Testing a bound from the variance for a linear rotor in an axial field

(a) A linear rotor has H = L² + V with V = (1/4) cos²θ, in units of its rotational constant. E₀ is its lowest energy with L_z = 1. Writing ψ = f(θ) sin θ e^(iϕ) turns H into −∇² + V on f, where ∇²f = f″ + 3f′ cot θ, with weight sin³θ, and V gains the constant 2. With c = cos θ ∈ [−1, 1] and the constant 2 included, V = c²/4 + 2. The state f = 1 − 2c² has mean energy η and variance σ². Let C = η − σ²/10, which is Temple's formula with the free problem's first spacing among states even in c. Prove or refute the claim E₀ ≥ C.
(b) As in (a), with V = 4 cos²θ (which becomes 4c² + 2).

Bounds are rounded outwards (lower ones down, upper ones up), energy variances are rounded up, and in the proof C is rounded towards E₀. Gaps and percentages come from the rounded numbers as printed.

(a) For f = 1 − 2c², (H − 5)f = −c⁴/2 − 55c²/4 + 1. Averaging over the normalized measure, ⟨cⁿ⁺²⟩/⟨cⁿ⟩ = (n + 1)/(n + 5) and odd moments vanish, so ⟨c²⟩ = 1/5, ⟨c⁴⟩ = 3/35, ⟨c⁶⟩ = 1/21 and ⟨c⁸⟩ = 1/33. Then
  ‖f‖² = ⟨4c⁴ − 4c² + 1⟩ = 12/35 − 4/5 + 1 = 19/35
  (f, (H − 5)f) = ⟨c⁶ + 27c⁴ − 63c²/4 + 1⟩ = 1/21 + 81/35 − 63/20 + 1 = 89/420
  ‖(H − 5)f‖² = ⟨c⁸/4 + 55c⁶/4 + 3009c⁴/16 − 55c²/2 + 1⟩ = 1/132 + 55/84 + 9027/560 − 11/2 + 1 = 75657/6160
so η = 5 + (89/420)/(19/35) = 1229/228 and σ² = (75657/6160)/(19/35) − (89/228)² < 22.5. Exactly, σ² = 1606277/71478, so C = 1229/228 − (1606277/71478)/10 > 3.14311. Temple's inequality would need a proof that the rest of the spectrum among states even in c lies above 1229/228 + 10 = 3509/228.

Take f = 1 − c²/5, so that f′ = (2c/5) sin θ. Averaging over the normalized measure, ⟨cⁿ⁺²⟩/⟨cⁿ⟩ = (n + 1)/(n + 5) and odd moments vanish, so ⟨c²⟩ = 1/5, ⟨c⁴⟩ = 3/35 and ⟨c⁶⟩ = 1/21. Then
  norm = ⟨c⁴/25 − 2c²/5 + 1⟩ = 3/875 − 2/25 + 1 = 808/875
  kinetic = ⟨−4c⁴/25 + 4c²/25⟩ = −12/875 + 4/125 = 16/875
  potential = ⟨c⁶/100 − c⁴/50 − 11c²/20 + 2⟩ = 1/2100 − 3/1750 − 11/100 + 2 = 4958/2625
and E₀ ≤ (16/875 + 4958/2625)/(808/875) = 2503/1212 < 2.06519. That is less than C, so the claim is false.

A valid lower bound. For real W(θ), integrating ‖f′ + Wf‖² by parts gives H = A†A + U, with A = d/dθ + W and U = V + div W − W², where div W = W′ + 3W cot θ. As A†A ≥ 0, E₀ ≥ inf U, and a number lies under U if the difference can be written with no negative term. With W = ac sin θ, U = a²c⁴ + (−a² + 5a + 1/4)c² + 2 − a, and inf U is largest near a = −0.0497. For W = −(c/20) sin θ,
  div W = 1/20 − c²/4 and W² = c²/400 − c⁴/400
  U = c⁴/400 − c²/400 + 41/20
  U − 3279/1600 = c⁴/400 − c²/400 + 1/1600 = (1/400)(c² − 1/2)² ≥ 0
so E₀ ≥ 3279/1600 > 2.04937.

So 2.04937 ≤ E₀ ≤ 2.06519, a gap of 0.77% of the height above the bottom of the well. Numerically (uncertified) E₀ ≈ 2.049716. On the same scale the lower bound misses it by 0.017%, and the upper by 0.75%. C ≈ 3.143118 lies above the numerical E₀ by 53% of that scale. The next level among states even in c is near 12.1, against η ≈ 5.39.

(b) For f = 1 − 2c², (H − 6)f = −8c⁴ − 8c². Averaging over the normalized measure, ⟨cⁿ⁺²⟩/⟨cⁿ⟩ = (n + 1)/(n + 5) and odd moments vanish, so ⟨c²⟩ = 1/5, ⟨c⁴⟩ = 3/35, ⟨c⁶⟩ = 1/21 and ⟨c⁸⟩ = 1/33. Then
  ‖f‖² = ⟨4c⁴ − 4c² + 1⟩ = 12/35 − 4/5 + 1 = 19/35
  (f, (H − 6)f) = ⟨16c⁶ + 8c⁴ − 8c²⟩ = 16/21 + 24/35 − 8/5 = −16/105
  ‖(H − 6)f‖² = ⟨64c⁸ + 128c⁶ + 64c⁴⟩ = 64/33 + 128/21 + 192/35 = 15616/1155
so η = 6 + (−16/105)/(19/35) = 326/57 and σ² = (15616/1155)/(19/35) − (16/57)² < 24.9. Exactly, σ² = 887296/35739, so C = 326/57 − (887296/35739)/10 > 3.2365. Temple's inequality would need a proof that the rest of the spectrum among states even in c lies above 326/57 + 10 = 896/57.

Take f = 1 − c²/2, so that f′ = c sin θ. Averaging over the normalized measure, ⟨cⁿ⁺²⟩/⟨cⁿ⟩ = (n + 1)/(n + 5) and odd moments vanish, so ⟨c²⟩ = 1/5, ⟨c⁴⟩ = 3/35 and ⟨c⁶⟩ = 1/21. Then
  norm = ⟨c⁴/4 − c² + 1⟩ = 3/140 − 1/5 + 1 = 23/28
  kinetic = ⟨−c⁴ + c²⟩ = −3/35 + 1/5 = 4/35
  potential = ⟨c⁶ − 7c⁴/2 + 2c² + 2⟩ = 1/21 − 3/10 + 2/5 + 2 = 451/210
and E₀ ≤ (4/35 + 451/210)/(23/28) = 190/69 < 2.7537. That is less than C, so the claim is false.

A valid lower bound. With W = (bc³ + ac) sin θ, U = b²c⁸ + (2ab − b²)c⁶ + (a² − 2ab + 7b)c⁴ + (−a² + 5a − 3b + 4)c² + 2 − a, and inf U is largest near a = −0.733 and b = −0.0728. For W = (−7c³/100 − 11c/15) sin θ,
  div W = −49c⁴/100 − 1037c²/300 + 11/15 and W² = −49c⁸/10000 − 2933c⁶/30000 − 979c⁴/2250 + 121c²/225
  U = 49c⁸/10000 + 2933c⁶/30000 − 247c⁴/4500 + c²/180 + 41/15
  U − 683/250 = (c² − 1/3)²(49c⁴/10000 + 3031c²/30000 + 1073/90000) + 41c²/18000 + 7/810000 ≥ 0
so E₀ ≥ 683/250 = 2.732.

So 2.7320 ≤ E₀ ≤ 2.7537, a gap of 0.79% of the height above the bottom of the well. Numerically (uncertified) E₀ ≈ 2.73411. On the same scale the lower bound misses it by 0.077%, and the upper by 0.72%. C ≈ 3.23659 lies above the numerical E₀ by 18% of that scale. The next level among states even in c is near 13.9, against η ≈ 5.72.